The fourth electron miniband of a CdTe/CdMgTe superlattice with six layers in 19.8 nm

At zero in-plane momentum, an electron's envelope u(z) has H = −(d/dz) p (d/dz) + V, with p = (38.1/m) meV nm² for a relative mass m. These model layers repeat without end:

layer | material | d (nm) | V (meV) | m
1 | Cd0.7Mg0.3Te | 0.8 | 360 | 0.12
2 | CdTe | 6 | 0 | 0.1
3 | Cd0.7Mg0.3Te | 2 | 360 | 0.12
4 | CdTe | 5 | 0 | 0.1
5 | Cd0.7Mg0.3Te | 1 | 360 | 0.12
6 | CdTe | 5 | 0 | 0.1

Enclose miniband 4 for all Bloch vectors, in meV.

All bounds are rounded outwards (lower ones down, upper ones up). Widths, gaps and percentages come from the printed bounds.

A free (Neumann) cut lets u jump, so it can only lower the levels. A hard (Dirichlet) one forces u = 0, and can only raise them. Neither leaves any dependence on the Bloch vector. Cutting all six interfaces leaves boxes with levels V + p(jπ/d)², from j = 0 if free and j = 1 if hard. Here p ≈ 317.5, 381.0, 317.5, 381.0, 317.5, 381.0 and pπ²/d² ≈ 4896, 104.5, 783.4, 150.4, 3134, 150.4. Rounded outwards, the free levels start 0, 0, 0, 104, 150 and the hard ones 105, 151, 151, 418, 602.

Cutting through the middles of layers 1, 3 and 5 leaves three wells.

between layers | lowest free levels ≥ | lowest hard levels ≤
1 and 3 | 38.3, 168.5, 398.9 | 69.9, 279.5, 628.7
3 and 5 | 51.2, 217.9 | 90.9, 363.8
5 and 1 | 40.9, 200.9 | 104.5, 419.1

Sorted, these put miniband 4 in [168.5, 279.5] and miniband 5 above 200.9, which doesn't separate them.

Each level is certified by a count. A layer's solution with end values u and w gives ⟨H − E⟩ = a(u² + w²) − 2buw, where q = √(|E − V|/p), a = pq cot qd and b = pq/sin qd (hyperbolic if E < V). Adding these forms gives an exact Schur complement, a cyclic matrix in which neighbouring interfaces couple by −b (the last by +b if u is antiperiodic). So the levels below E number Σ ⌊qd/π⌋, over layers with E > V, plus that matrix's negative pivots (Wittrick–Williams).

By Floquet theory the bottom of miniband 4 is the fourth antiperiodic level. At E = 188.8, with p and q unrounded in the later columns:

layer | E − V | q | qd | a | b
1 | −171.2 | 0.7343 | 0.587 | 441.51 | 374.94
2 | 188.8 | 0.7039 | 4.224 | 142.62 | −303.76
3 | −171.2 | 0.7343 | 1.469 | 259.25 | 113.37
4 | 188.8 | 0.7039 | 3.520 | 675.15 | −726.48
5 | −171.2 | 0.7343 | 0.734 | 372.62 | 290.66
6 | 188.8 | 0.7039 | 3.520 | 675.15 | −726.48

From the interface before layer 1, the diagonal is 1116.66, 584.13, 401.87, 934.40, 1047.77, 1047.77 and the corner entry −726.48. These rounded entries have pivots 1117, 458, 201, 870, 441, 0.14, of the same signs as the exact ones, so the count is 3 + 0 = 3 and the bottom is above 188.8.

The top of miniband 4 is the fourth periodic level. At E = 204.1:

layer | E − V | q | qd | a | b
1 | −155.9 | 0.7007 | 0.561 | 437.603 | 376.826
2 | 204.1 | 0.7319 | 4.391 | 92.694 | −293.861
3 | −155.9 | 0.7007 | 1.401 | 251.203 | 116.639
4 | 204.1 | 0.7319 | 3.660 | 489.339 | −563.218
5 | −155.9 | 0.7007 | 0.701 | 367.841 | 292.932
6 | 204.1 | 0.7319 | 3.660 | 489.339 | −563.218

From the interface before layer 1, the diagonal is 926.942, 530.297, 343.897, 740.542, 857.180, 857.180 and the corner entry 563.218. These rounded entries have pivots 927, 377, 115, 622, 347, −1.7, of the same signs as the exact ones, so the count is 3 + 1 = 4 and the top is below 204.1.

Bisecting on the same count gives the levels for each choice of cut:

cut at | bottom ≥ | top ≤ | excess over the last row's width | time
every interface | 104 | 418 | 1960% | –
every barrier | 168.5 | 279.5 | 628% | 0.4 s
middle of layer 1 only | 179.3 | 238.4 | 288% | 70 ms on average
middle of layer 2 only | 91 | 210 | 681% | –
middle of layer 3 only | 186.1 | 208.7 | 48% | –
middle of layer 4 only | 92 | 243 | 891% | –
middle of layer 5 only | 186.9 | 208.8 | 44% | –
middle of layer 6 only | 91 | 227 | 792% | –
no cut | 188.80 | 204.04 | – | 61 ms

The free cut in layer 1 loses about 9.5 at the bottom. Adding γu² just after it and subtracting γu² just before it changes nothing in the uncut crystal, but makes the bound 185.73 at γ = 42, 188.80 at γ = 85 and 173.97 at γ = 170 meV nm. These γ are chosen from the uncut crystal's edge state, as about half, once and twice its p(du/dz)/u ≈ 84.8 there.

With no cut, the bottom is also at most 188.81 and the top at least 204.03, so the width lies in [15.22, 15.24]. Miniband 3 ends in [89.38, 89.39], so the gap below lies in [99.41, 99.43]. Miniband 5 starts in [243.19, 243.20], so the gap above lies in [39.15, 39.17].